Barta and Temple with polynomials for a Coulomb-plus-quadratic potential in a box

(a) A particle in the interval 0 < x < 1, with ψ = 0 on the boundary, has H = −d²/dx² + V with V = 1/x + 30x² (ħ²/2m = 1). E₀ is its lowest energy. Enclose E₀.
(b) As in (a), with V = 2/x + 30x².
(c) As in (a), with V = 4/x + 30x².

Bounds are rounded outwards (lower ones down, upper ones up), the second level without V is rounded down, and energy variances are rounded up. Gaps and percentages come from the rounded numbers as printed.

(a) Writing ψ = xf(x) makes f a radial function in 3 dimensions, with ∇²f = f″ + 2f′/x and weight x².

If f > 0 inside, Barta's inequality gives E₀ ≥ inf U, where U = Hf/f.

For f = (1 − x)(1 − x/2) = 1 − 3x/2 + x²/2, Hf = 4/x − 9/2 + x/2 + 30x² − 45x³ + 15x⁴, and
  x(2 − x)(U − 82/5) = 8 − 169x/5 + 82x²/5 + 60x³ − 30x⁴ = (x − 2/5)²[x(36 − 30x) + 50] + 11x/25 ≥ 0
so E₀ ≥ 82/5 = 16.4.

Without V the second level of this sector is 4π² > 39. As
  x(V − 45/8) = 1 − 45x/8 + 30x³ = (x − 1/4)²(15 + 30x) + 1/16 ≥ 0
H's second level is E₁ ≥ 39 + 45/8 > 44 = ρ. If E₁ ≥ ρ, then (H − E₀)(H − ρ) ≥ 0, so a state of mean energy η < ρ and variance σ² gives Temple's bounds η − σ²/(ρ − η) ≤ E₀ ≤ η.

For f = 1 − 2x² + x³, (H − 21)f = 1/x − 9 − 14x + 73x² − 21x³ − 60x⁴ + 30x⁵. Averaging over the normalized measure, ⟨xⁿ⟩ = 3/(n + 3). Then
  ‖f‖² = ⟨1 − 4x² + 2x³ + 4x⁴ − 4x⁵ + x⁶⟩ = 1 − 12/5 + 1 + 12/7 − 3/2 + 1/3 = 31/210
  (f, (H − 21)f) = ⟨1/x − 9 − 16x + 92x² − 2x³ − 220x⁴ + 145x⁵ + 99x⁶ − 120x⁷ + 30x⁸⟩ = 3/2 − 9 − 12 + 276/5 − 1 − 660/7 + 435/8 + 33 − 36 + 90/11 = −89/3080
  ‖(H − 21)f‖² = ⟨1/x² − 18/x + 53 + 398x − 1160x² − 1786x³ + 7057x⁴ − 1926x⁵ − 9159x⁶ + 6900x⁷ + 2340x⁸ − 3600x⁹ + 900x¹⁰⟩ = 3 − 27 + 53 + 597/2 − 696 − 893 + 21171/7 − 2889/4 − 3053 + 2070 + 7020/11 − 900 + 2700/13 = 14225/4004
so η = 21 + (−89/3080)/(31/210) = 28377/1364 and σ² = (14225/4004)/(31/210) − (267/1364)² < 24.1. Thus E₀ ≥ 28377/1364 − 24.1/(44 − 28377/1364) > 19.76.

So 19.76 ≤ E₀ ≤ 20.81, a gap of 10% of the kinetic energy (10.4). Numerically (uncertified) E₀ ≈ 20.202. On the same scale the lower bounds 16.40 and 19.76 miss it by 37% and 4.3%, and the upper by 5.8%.

(b) For f = (1 − x)(1 − x/2) = 1 − 3x/2 + x²/2, Hf = 5/x − 6 + x + 30x² − 45x³ + 15x⁴, and
  x(2 − x)(U − 19) = 10 − 40x + 19x² + 60x³ − 30x⁴ = (x − 1/2)²[30x(1 − x) + 5/2] + 54(x − 5/12)² ≥ 0
so E₀ ≥ 19.

As
  x(V − 37/4) = 2 − 37x/4 + 30x³ = 30x(x − 3/10)² + 18(x − 1/3)² + x/20 ≥ 0
H's second level is E₁ ≥ 39 + 37/4 > 48 = ρ.

For f = 1 + x/2 − 3x² + 3x³/2, (H − 23)f = 1/x − 4 − 71x/2 + 102x² − 39x³/2 − 90x⁴ + 45x⁵. Averaging over the normalized measure, ⟨xⁿ⟩ = 3/(n + 3). Then
  ‖f‖² = ⟨1 + x − 23x²/4 + 21x⁴/2 − 9x⁵ + 9x⁶/4⟩ = 1 + 3/4 − 69/20 + 9/2 − 27/8 + 3/4 = 7/40
  (f, (H − 23)f) = ⟨1/x − 7/2 − 81x/2 + 391x²/4 + 132x³ − 459x⁴ + 423x⁵/2 + 1053x⁶/4 − 270x⁷ + 135x⁸/2⟩ = 3/2 − 7/2 − 243/8 + 1173/20 + 66 − 1377/7 + 1269/16 + 351/4 − 81 + 405/22 = 199/6160
  ‖(H − 23)f‖² = ⟨1/x² − 8/x − 55 + 488x + 1621x²/4 − 7266x³ + 25197x⁴/2 + 2052x⁵ − 84699x⁶/4 + 12690x⁷ + 6345x⁸ − 8100x⁹ + 2025x¹⁰⟩ = 3 − 12 − 55 + 366 + 4863/20 − 3633 + 75591/14 + 1539/2 − 28233/4 + 3807 + 19035/11 − 2025 + 6075/13 = 25219/10010
so η = 23 + (199/6160)/(7/40) = 24993/1078 and σ² = (25219/10010)/(7/40) − (199/1078)² < 14.4. Thus E₀ ≥ 24993/1078 − 14.4/(48 − 24993/1078) > 22.60.

So 22.60 ≤ E₀ ≤ 23.19, a gap of 5.8% of the kinetic energy (10.2). Numerically (uncertified) E₀ ≈ 22.857. On the same scale the lower bounds 19.00 and 22.60 miss it by 38% and 2.5%, and the upper by 3.3%.

(c) For f = (1 − x)(1 − x/2) = 1 − 3x/2 + x²/2, Hf = 7/x − 9 + 2x + 30x² − 45x³ + 15x⁴, and
  x(2 − x)(U − 187/8) = 14 − 203x/4 + 187x²/8 + 60x³ − 30x⁴ = (x − 1/2)²[30x(1 − x) + 85/2] + (147/8)(x − 3/7)² ≥ 0
so E₀ ≥ 187/8 > 23.37.

As
  x(V − 59/4) = 4 − 59x/4 + 30x³ = 30x(x − 5/12)² + 25(x − 2/5)² + x/24 ≥ 0
H's second level is E₁ ≥ 39 + 59/4 > 53 = ρ.

For f = 1 + x − 4x² + 2x³, (H − 28)f = 2/x − 68x + 150x² − 26x³ − 120x⁴ + 60x⁵. Averaging over the normalized measure, ⟨xⁿ⟩ = 3/(n + 3). Then
  ‖f‖² = ⟨1 + 2x − 7x² − 4x³ + 20x⁴ − 16x⁵ + 4x⁶⟩ = 1 + 3/2 − 21/5 − 2 + 60/7 − 6 + 4/3 = 43/210
  (f, (H − 28)f) = ⟨2/x + 2 − 76x + 86x² + 396x³ − 882x⁴ + 344x⁵ + 488x⁶ − 480x⁷ + 120x⁸⟩ = 3 + 2 − 57 + 258/5 + 198 − 378 + 129 + 488/3 − 144 + 360/11 = −1/165
  ‖(H − 28)f‖² = ⟨4/x² − 272 + 600x + 4520x² − 20880x³ + 26276x⁴ + 8520x⁵ − 43484x⁶ + 24240x⁷ + 11280x⁸ − 14400x⁹ + 3600x¹⁰⟩ = 12 − 272 + 450 + 2712 − 10440 + 78828/7 + 3195 − 43484/3 + 7272 + 33840/11 − 3600 + 10800/13 = 7835/3003
so η = 28 + (−1/165)/(43/210) = 13230/473 and σ² = (7835/3003)/(43/210) − (14/473)² < 12.8. Thus E₀ ≥ 13230/473 − 12.8/(53 − 13230/473) > 27.45.

So 27.45 ≤ E₀ ≤ 27.98, a gap of 5.2% of the kinetic energy (10.1). Numerically (uncertified) E₀ ≈ 27.871. On the same scale the lower bounds 23.37 and 27.45 miss it by 45% and 4.2%, and the upper by 1.1%.